Three-index conditions on a few orbitals: the maleimide radical anion (C₄H₃NO₂⁻) with C1–O1 at 2.5 Å, (7e, 7o)

The model geometry is planar C2v, with these bond lengths in Å: C1–O1, C4–O2 1.25; C1–C2, C3–C4 1.42; C1–N, C4–N 1.39; C2–C3 1.38; C2–H1, C3–H2 1.08; N–H3 1.01. Angles: C4–N–C1 112°, O1–C1–N 123°, H1–C2–C1 124°. From there C1–O1 is set to 2.5 Å, the pieces moving rigidly. H is the Coulomb Hamiltonian of 7 electrons in the 7 natural orbitals of a ²A″ CASSCF/6-31G solution, with 22 inner orbitals (19 a′, 3 a″) kept full. This finite model is defined by its integrals in double precision, and its lower bounds say nothing about the continuum.

Orbitals (Cs labels; main atomic weights):
1 (a′): σ(C1–C2); C2 2p 39%, C1 2p 28%, C1 2s 21%
2 (a″): π(C1–C2); C1 2p 54%, C2 2p 36%
3 (a′): σ(C1–O1); O1 2p 59%, C1 2p 29%
4 (a″): O1 2pπ
5 (a′): σ*(C1–O1); O1 2p 41%, C1 2p 39%
6 (a″): π*(C1–C2); C2 2p 42%, C1 2p 38%
7 (a′): σ*(C1–C2); C1 2p 31%, C2 2p 30%, C2 2s 19%

The determinant Φ with occupations |2221000⟩ and unpaired spins up lies at −356.9528 hartree. E is H's lowest doublet eigenvalue, in millihartree (mEh) from there, and −E will be called the correlation energy. On which orbitals must T1 and T2′ be imposed to mend the DQG lower bound?

Energy bounds are rounded outwards (lower ones down, upper ones up). The gaps and percentages that follow come from the printed numbers.

⟨H⟩ is linear in the one- and two-electron density matrices (the moments), so its minimum under conditions that every state obeys is a lower bound, here certified in interval arithmetic. The minimizing moments are called the optimum. With annihilators a, occupations n = a†a and their total N, ⟨B†B⟩ ≥ 0 for any linear combination B of monomials aa (D), a†a† (Q) or a†a (G). For aaa (T1) or a†aa (T2), the three-electron terms cancel in ⟨B†B + BB†⟩ ≥ 0. T2′ is ⟨B†B + CC†⟩ ≥ 0, where C is of type a†aa and B adds single annihilators to it. With S_z = S = 1/2, the sum rules are ⟨X(N↑ − 4)⟩ = ⟨X(N↓ − 3)⟩ = ⟨XS₊⟩ = 0 for X = 1 or a†a.

Full CI (392 ²A″ functions) gives a state Ψ with the leading weights |2221000⟩ 0.660, |2201200⟩ 0.177, |2211100⟩ 0.104, |2021020⟩ 0.018, |2111110⟩ 0.010, |1121011⟩ 0.0067 and occupations 1.977, 1.919, 1.505, 1.001, 0.498, 0.079, 0.021. Ψ proves E ≤ −191.018 and is numerically exact, so a lower bound's gap to that is its own slack. DQG gives E ≥ −208.74 in 0.8 s, a gap of 17.722 mEh, or 9.3% of the correlation energy.

Restricted to k orbitals, T1 and T2′ are matrices with one row for each operator, or C(2k,3) + 2k C(2k,2) + 2k rows. The DQG optimum, with (uncertified) occupations 1.969, 1.800, 1.521, 1.043, 0.547, 0.094, 0.027, violates them by over 10⁻⁵ on 8 of the 21 pairs, 30 of the 35 triples and 35 of the 35 quadruples of orbitals. An eigenvalue is the least value of a condition's mean square over B with coefficients of norm 1. Each line below adds the conditions on one of the most violated sets to DQG, or on all sets of a size at once, as separate matrices.
orbitals | rows | lowest eigenvalue | E ≥ | DQG gap closed
{3,5} | 32 | −0.018 | −208.43 | 1.7%
{2,6} | 32 | −0.016 | −207.48 | 7.1%
{2,3,5} | 116 | −0.028 | −208.22 | 2.9%
{3,4,5} | 116 | −0.027 | −206.54 | 12%
{1,3,5} | 116 | −0.019 | −208.34 | 2.3%
{2,3,4,5} | 288 | −0.037 | −205.48 | 18%
{2,3,5,6} | 288 | −0.034 | −205.47 | 18%
{1,2,3,5} | 288 | −0.029 | −207.88 | 4.9%
{2,3,5,7} | 288 | −0.029 | −208.14 | 3.4%
all pairs | 672 | – | −207.13 | 9.1%
all triples | 4060 | – | −204.05 | 26%

Now grow the best of those quadruples, 2 [π(C1–C2)], 3 [σ(C1–O1)], 5 [σ*(C1–O1)] and 6 [π*(C1–C2)], by adding each time the orbital that exposes the lowest eigenvalue. The DQG optimum violates T1 on the set. For B = a₅↓a₅↑a₃↓ (braces are anticommutators), {B†, B} = n₃↓n₅↑n₅↓ + (1−n₃↓)(1−n₅↑)(1−n₅↓) = 1 − n₃↓ − n₅↑ − n₅↓ + n₃↓n₅↑ + n₃↓n₅↓ + n₅↑n₅↓ has the mean 0.001 in Ψ, but −0.018 in that optimum.
The DQG optimum violates T2′ on the set. Take B₁ = a†₂↓a₅↓a₅↑, B₂ = a†₂↓a₃↓a₃↑ and B₃ = a†₂↓a₅↓a₃↑.
rounded mean of | Ψ | DQG
{B₁†, B₁} = (1−n₂↓)n₅↑n₅↓ + n₂↓(1−n₅↑)(1−n₅↓) = n₂↓ − n₂↓n₅↑ − n₂↓n₅↓ + n₅↑n₅↓ | 0.674 | 0.631
{B₂†, B₂} = (1−n₂↓)n₃↑n₃↓ + n₂↓(1−n₃↑)(1−n₃↓) | 0.204 | 0.198
{B₃†, B₃} = (1−n₂↓)n₃↑n₅↓ + n₂↓(1−n₃↑)(1−n₅↓) | 0.021 | 0.016
{B₁†, B₂} = [(1−n₂↓) + n₂↓]a†₅↑a†₅↓a₃↓a₃↑ = a†₅↑a†₅↓a₃↓a₃↑ | −0.357 | −0.345
{B₁†, B₃} = [(1−n₂↓)n₅↓ − n₂↓(1−n₅↓)]a†₅↑a₃↑ = −(n₂↓ − n₅↓)a†₅↑a₃↑ | −0.107 | −0.093
{B₂†, B₃} = [(1−n₂↓)n₃↑ − n₂↓(1−n₃↑)]a†₃↓a₅↓ = −(n₂↓ − n₃↑)a†₃↓a₅↓ | 0.052 | 0.020
For B = 2B₁ + 3B₂ + 4B₃, the last column gives ⟨B†B + BB†⟩ = 4×0.631 + 9×0.198 + 16×0.016 − 12×0.345 − 16×0.093 + 24×0.020 = −0.586, against 0.120 in Ψ. With 288 rows on {2,3,5,6} (0.9 s), E ≥ −205.47: 18% of the DQG gap is closed.

Adding orbital 1, 4 or 7 would expose an eigenvalue of −0.011, −0.029 or −0.0066, so 4 [O1 2pπ] is next. The previous optimum violates T1 on the enlarged set. Take B₁ = a₅↓a₅↑a₄↓, B₂ = a₄↓a₃↓a₃↑ and B₃ = a₅↓a₄↓a₃↑.
rounded mean of | Ψ | optimum
{B₁†, B₁} = n₄↓n₅↑n₅↓ + (1−n₄↓)(1−n₅↑)(1−n₅↓) = 1 − n₄↓ − n₅↑ − n₅↓ + n₄↓n₅↑ + n₄↓n₅↓ + n₅↑n₅↓ | 0.689 | 0.656
{B₂†, B₂} = n₃↑n₃↓n₄↓ + (1−n₃↑)(1−n₃↓)(1−n₄↓) | 0.187 | 0.177
{B₃†, B₃} = n₃↑n₄↓n₅↓ + (1−n₃↑)(1−n₄↓)(1−n₅↓) | 0.021 | 0.023
{B₁†, B₂} = [n₄↓ + (1−n₄↓)]a†₅↑a†₅↓a₃↓a₃↑ = a†₅↑a†₅↓a₃↓a₃↑ | −0.357 | −0.339
{B₁†, B₃} = −[n₄↓n₅↓ − (1−n₄↓)(1−n₅↓)]a†₅↑a₃↑ = (1 − n₄↓ − n₅↓)a†₅↑a₃↑ | 0.114 | 0.104
{B₂†, B₃} = −[n₃↑n₄↓ − (1−n₃↑)(1−n₄↓)]a†₃↓a₅↓ = (1 − n₃↑ − n₄↓)a†₃↓a₅↓ | −0.058 | −0.035
For B = 2B₁ + 3B₂ − 3B₃, the last column gives ⟨B†B + BB†⟩ = 4×0.656 + 9×0.177 + 9×0.023 − 12×0.339 − 12×0.104 + 18×0.035 = −0.262, against 0.020 in Ψ.
The previous optimum violates T2′ on the enlarged set. Take B₁ = a†₄↓a₃↓a₃↑, B₂ = a†₄↑a₅↑a₃↑, B₃ = a†₂↓a₅↓a₃↑ and B₄ = a†₂↓a₅↑a₃↓.
rounded mean of | Ψ | optimum
{B₁†, B₁} = n₃↑n₃↓(1−n₄↓) + (1−n₃↑)(1−n₃↓)n₄↓ = n₄↓ + n₃↑n₃↓ − n₃↑n₄↓ − n₃↓n₄↓ | 0.6913 | 0.6922
{B₂†, B₂} = n₃↑(1−n₄↑)n₅↑ + (1−n₃↑)n₄↑(1−n₅↑) | 0.0754 | 0.0791
{B₃†, B₃} = (1−n₂↓)n₃↑n₅↓ + n₂↓(1−n₃↑)(1−n₅↓) | 0.0207 | 0.0348
{B₄†, B₄} = (1−n₂↓)n₃↓n₅↑ + n₂↓(1−n₃↓)(1−n₅↑) | 0.0235 | 0.0292
{B₁†, B₂} = [n₃↑ + (1−n₃↑)]a†₃↓a†₄↑a₅↑a₄↓ = a†₃↓a†₄↑a₅↑a₄↓ | −0.2243 | −0.1983
{B₁†, B₃} = −[n₃↑ + (1−n₃↑)]a†₂↓a†₃↓a₅↓a₄↓ = −a†₂↓a†₃↓a₅↓a₄↓ | −0.0128 | −0.1032
{B₁†, B₄} = [n₃↓ + (1−n₃↓)]a†₂↓a†₃↑a₅↑a₄↓ = a†₂↓a†₃↑a₅↑a₄↓ | 0.0209 | 0.0521
{B₂†, B₃} = −[n₃↑ + (1−n₃↑)]a†₂↓a†₅↑a₅↓a₄↑ = −a†₂↓a†₅↑a₅↓a₄↑ | 0.0049 | 0.0180
{B₂†, B₄} = [n₅↑ + (1−n₅↑)]a†₂↓a†₃↑a₄↑a₃↓ = a†₂↓a†₃↑a₄↑a₃↓ | −0.0059 | −0.0106
{B₃†, B₄} = [(1−n₂↓) + n₂↓]a†₃↑a†₅↓a₅↑a₃↓ = a†₃↑a†₅↓a₅↑a₃↓ | 0.0190 | 0.0144
For B = B₁ + 2B₂ + 3B₃ − 2B₄, the last column gives ⟨B†B + BB†⟩ = 0.6922 + 4×0.0791 + 9×0.0348 + 4×0.0292 − 4×0.1983 − 6×0.1032 − 4×0.0521 + 12×0.0180 + 8×0.0106 − 12×0.0144 = −0.0542, against 0.0936 in Ψ. With 580 rows on {2,3,4,5,6} (1.5 s), E ≥ −201.34: 42% of the DQG gap is closed.

Adding orbital 1 or 7 would expose an eigenvalue of −0.0099 or −0.0071, so 1 [σ(C1–C2)] is next. The previous optimum violates T1 on the enlarged set. For B = a₆↓a₂↑a₁↑, {B†, B} = n₁↑n₂↑n₆↓ + (1−n₁↑)(1−n₂↑)(1−n₆↓) = 1 − n₁↑ − n₂↑ − n₆↓ + n₁↑n₂↑ + n₁↑n₆↓ + n₂↑n₆↓ has the mean 0.005 in Ψ, but −0.005 in that optimum.
The previous optimum violates T2′ on the enlarged set. For B = a†₁↓a₂↑a₁↑, {B†, B} = n₁↑(1−n₁↓)n₂↑ + (1−n₁↑)n₁↓(1−n₂↑) = n₁↓ − n₁↑n₁↓ + n₁↑n₂↑ − n₁↓n₂↑ has the mean 0.003 in Ψ, but −0.002 in that optimum. With 1,024 rows on {1,2,3,4,5,6} (2.9 s), E ≥ −198.80: 56% of the DQG gap is closed.

Orbital 7 [σ*(C1–C2)] comes last. With 1,652 rows on {1,2,3,4,5,6,7} (9.0 s), E ≥ −191.790: 96% of the DQG gap is closed, and 0.772 mEh (0.40% of the correlation energy) is left.

Leaving one orbital out loses part of the full gain, from DQG to T1 and T2′ on all orbitals:
orbital | occupation in Ψ | E ≥ | share of the full gain lost
1 [σ(C1–C2)] | 1.977 | −199.15 | 43%
2 [π(C1–C2)] | 1.919 | −203.41 | 69%
3 [σ(C1–O1)] | 1.505 | −202.68 | 64%
4 [O1 2pπ] | 1.001 | −196.46 | 28%
5 [σ*(C1–O1)] | 0.498 | −202.71 | 64%
6 [π*(C1–C2)] | 0.079 | −201.71 | 59%
7 [σ*(C1–C2)] | 0.021 | −198.80 | 41%

So 6 of the 7 orbitals, with 62% of the rows, bring 59% of what all 7 gain.